A trapped particle with a non-parabolic dispersion

(a) A particle in two dimensions has the energy K + 9r², with ħ = 1 and K = 18p⁴ + 81p², where p is the size of its momentum. Enclose its lowest level with angular momentum ℓ = 1, written 9E₀.
(b) As in (a), with ℓ = 2.

Bounds are rounded outwards (lower ones down, upper ones up). Gaps and percentages come from the rounded numbers as printed.

(a) In momentum space the trap acts as the kinetic energy and K as the potential. Renaming p as r and dividing by 9 gives H = −∇² + V. Here V = 2r⁴ + 9r². Writing ψ = re^(iθ)f(r) makes f a radial function in 4 dimensions, with ∇²f = f″ + 3f′/r and weight r³.

For real W(r), integrating ‖f′ + Wf‖² by parts gives H = A†A + U, with A = d/dr + W and U = V + div W − W², where div W = W′ + 3W/r (it is enough to treat f that vanish near r = 0). As A†A ≥ 0, E₀ ≥ inf U, and a number lies under U if the difference can be written with no negative term.

With W = ar, U = 2r⁴ + (9 − a²)r² + 4a, and inf U is largest near a = 3.37. For W = 10r/3,
  div W = 40/3 and W² = 100r²/9
  U = 2r⁴ − 19r²/9 + 40/3
  U − 511/40 = 2r⁴ − 19r²/9 + 67/120 = 2(r² − 19/36)² + 1/810 ≥ 0
so E₀ ≥ 511/40 = 12.775.

With W = br² + ar, U = (2 − b²)r⁴ − 2abr³ + (9 − a²)r² + 5br + 4a, and inf U is largest near a = 3.24 and b = 0.247. For W = r²/4 + 13r/4,
  div W = 5r/4 + 13 and W² = r⁴/16 + 13r³/8 + 169r²/16
  U = 31r⁴/16 − 13r³/8 − 25r²/16 + 5r/4 + 13
  U − 517/40 = 31r⁴/16 − 13r³/8 − 25r²/16 + 5r/4 + 3/40 = r(r − 7/8)²(31r/16 + 113/64) + (45/1024)(r − 139/120)² + 1051/65536 ≥ 0
so E₀ ≥ 517/40 = 12.925.

Upper bound. The mean energy of any trial state is at least E₀. The state f = e^(−ar²/2) has ⟨rⁿ⁺²⟩/⟨rⁿ⟩ = (n + 4)/(2a), and kinetic energy 2a. So ⟨H⟩ = 2a + 12/a² + 18/a, which has a minimum near a = 3.52, and a = 7/2 gives E₀ ≤ 7 + 48/49 + 36/7 = 643/49 < 13.1225.

A more flexible state does better. Take f = (1 + 5r²/12)φ with φ = e^(−25r²/12), so that f′/φ = −125r³/72 − 10r/3. Averaging over the normalized φ², ⟨rⁿ⁺²⟩/⟨rⁿ⟩ = 3(n + 4)/25, so ⟨r²⟩ = 12/25, ⟨r⁴⟩ = 216/625, ⟨r⁶⟩ = 5184/15625 and ⟨r⁸⟩ = 31104/78125. Then
  norm = ⟨25r⁴/144 + 5r²/6 + 1⟩ = 3/50 + 2/5 + 1 = 73/50
  kinetic = ⟨15625r⁶/5184 + 625r⁴/54 + 100r²/9⟩ = 1 + 4 + 16/3 = 31/3
  potential = ⟨25r⁸/72 + 155r⁶/48 + 19r⁴/2 + 9r²⟩ = 432/3125 + 3348/3125 + 2052/625 + 108/25 = 5508/625
and E₀ ≤ (31/3 + 5508/625)/(73/50) = 71798/5475 < 13.1138.

So 12.9250 ≤ E₀ ≤ 13.1138, a gap of 1.4% of the height above the bottom of the well. Numerically (uncertified) E₀ ≈ 13.11222. On the same scale the lower bounds 12.7750 and 12.9250 miss it by 2.6% and 1.4%, and the upper bounds 13.1225 and 13.1138 by 0.078% and 0.012%.

(b) Here V = 2r⁴ + 9r². Writing ψ = r²e^(2iθ)f(r) makes f a radial function in 6 dimensions, with ∇²f = f″ + 5f′/r and weight r⁵.

For real W(r), integrating ‖f′ + Wf‖² by parts gives H = A†A + U, with A = d/dr + W and U = V + div W − W², where div W = W′ + 5W/r (it is enough to treat f that vanish near r = 0).

With W = ar, U = 2r⁴ + (9 − a²)r² + 6a, and inf U is largest near a = 3.52. For W = 7r/2,
  div W = 21 and W² = 49r²/4
  U = 2r⁴ − 13r²/4 + 21
  U − 59/3 = 2r⁴ − 13r²/4 + 4/3 = 2(r² − 13/16)² + 5/384 ≥ 0
so E₀ ≥ 59/3 > 19.666.

With W = br² + ar, U = (2 − b²)r⁴ − 2abr³ + (9 − a²)r² + 7br + 6a, and inf U is largest near a = 3.32 and b = 0.275. For W = r²/4 + 67r/20,
  div W = 7r/4 + 201/10 and W² = r⁴/16 + 67r³/40 + 4489r²/400
  U = 31r⁴/16 − 67r³/40 − 889r²/400 + 7r/4 + 201/10
  U − 159/8 = (r − 1)²(31r²/16 + 11r/5 + 9/40) + 3r²/200 ≥ 0
so E₀ ≥ 159/8 = 19.875.

Upper bound. The state f = e^(−ar²/2) has ⟨rⁿ⁺²⟩/⟨rⁿ⟩ = (n + 6)/(2a), and kinetic energy 3a. So ⟨H⟩ = 3a + 24/a² + 27/a, which has a minimum near a = 3.66, and a = 11/3 gives E₀ ≤ 11 + 216/121 + 81/11 = 2438/121 < 20.149.

A more flexible state does better. Take f = (1 + 3r²/4)φ with φ = e^(−9r²/4), so that f′/φ = −27r³/8 − 3r. Averaging over the normalized φ², ⟨rⁿ⁺²⟩/⟨rⁿ⟩ = (n + 6)/9, so ⟨r²⟩ = 2/3, ⟨r⁴⟩ = 16/27, ⟨r⁶⟩ = 160/243 and ⟨r⁸⟩ = 640/729. Then
  norm = ⟨9r⁴/16 + 3r²/2 + 1⟩ = 1/3 + 1 + 1 = 7/3
  kinetic = ⟨729r⁶/64 + 81r⁴/4 + 9r²⟩ = 15/2 + 12 + 6 = 51/2
  potential = ⟨9r⁸/8 + 129r⁶/16 + 31r⁴/2 + 9r²⟩ = 80/81 + 430/81 + 248/27 + 6 = 580/27
and E₀ ≤ (51/2 + 580/27)/(7/3) = 2537/126 < 20.135.

So 19.875 ≤ E₀ ≤ 20.135, a gap of 1.3% of the height above the bottom of the well. Numerically (uncertified) E₀ ≈ 20.1323. On the same scale the lower bounds 19.666 and 19.875 miss it by 2.3% and 1.3%, and the upper bounds 20.149 and 20.135 by 0.083% and 0.013%.